Sums of squares for a spin-½ chain with XXZ, ZXX and ZZ terms

Each site n ∈ ℤ has a spin ½, with Pauli matrices Xₙ, Yₙ, Zₙ, and

H = Σₙ [XₙXₙ₊₁Zₙ₊₂ + ZₙXₙ₊₁Xₙ₊₂ − ZₙZₙ₊₁].

Bound the ground-state energy per site, e, by writing H as a constant plus squares.

Bounds are rounded outwards (lower ones down, upper ones up), but values after ≈ are rounded to the nearest. Gaps come from the printed numbers.

Term by term, e ≥ −3. Anticommuting terms do better, with a term shared among its translates where that helps: (0.5X₁X₂Z₃ − Z₂Z₃ + 0.5X₃X₄Z₅)² = 1.5 and ((1/3)Z₁X₂X₃ + (1/3)Z₂X₃X₄ + (1/3)Z₃X₄X₅)² = 1/3, so e ≥ −√1.5 − √(1/3) ≥ −1.803.

A square A†A has a nonnegative mean, and a Pauli string's lies in [−1, 1]. Write ≃ for equality once summed over translates.
A = 5 − 3Z₃Z₄ + 3Z₁X₂X₃ + 3Z₃X₄X₅ has A†A = 52 − 30Z₃Z₄ + 30Z₁X₂X₃ + 30Z₃X₄X₅ ≃ 52 − 30Z₁Z₂ + 60Z₁X₂X₃.
B = 5 − 3Z₂Z₃ + 3X₁X₂Z₃ + 3X₃X₄Z₅ has B†B = 52 − 30Z₂Z₃ + 30X₁X₂Z₃ + 30X₃X₄Z₅ ≃ 52 − 30Z₁Z₂ + 60X₁X₂Z₃.
The summand of H is then ≃ (1/60) A†A + (1/60) B†B − 26/15, so e ≥ −26/15 ≈ −1.7333.

Matrix-product states of bond dimension χ give e ≤ −1.552 (χ = 2), −1.591 (χ = 4) and −1.593 (χ = 8 to 32). From its unrounded means, the best has ⟨A†A⟩ = 4.2 and ⟨B†B⟩ = 4.2. With their weights these contribute 0.070 + 0.070 = 0.140, which up to rounding is its excess over −26/15. The best product state found has −1.220, which puts the correlation energy at about 0.373. Gaps to −1.593 below are fractions of that.

A semidefinite program finds the best squares built from all strings, of limited length, in a window of sites, with leftover terms of H bounded by their size:

most factors | most sites spanned | window | strings | e ≥ | gap | time
1 | 1 | 4 | 13 | −3 | 377% | 0.02 s
1 | 1 | 12 | 37 | −3 | 377% | 0.02 s
2 | 2 | 4 | 40 | −2.00001 | 109% | 0.02 s
2 | 2 | 10 | 112 | −1.858 | 71% | 0.05 s
2 | 3 | 6 | 100 | −1.760 | 45% | 0.05 s
3 | 3 | 4 | 112 | −2.00001 | 109% | 0.06 s
3 | 3 | 6 | 208 | −1.627 | 9.1% | 0.3 s
2 | 3 | 10 | 184 | −1.72801 | 36% | 0.2 s
3 | 3 | 8 | 304 | −1.623 | 8.0% | 0.8 s
3 | 3 | 12 | 496 | −1.619 | 7.0% | 5 s
3 | 4 | 6 | 397 | −1.619 | 7.0% | 0.9 s
4 | 4 | 6 | 640 | −1.619 | 7.0% | 3 s

So −1.619 ≤ e ≤ −1.593. The lower bound comes from the row (3, 3, 12), by a separate certificate that is not printed.

uncertified mean | best row's optimum | trial state
XₙXₙ₊₁Zₙ₊₂ | −0.451 | −0.427
ZₙXₙ₊₁Xₙ₊₂ | −0.451 | −0.427
ZₙZₙ₊₁ | 0.716 | 0.739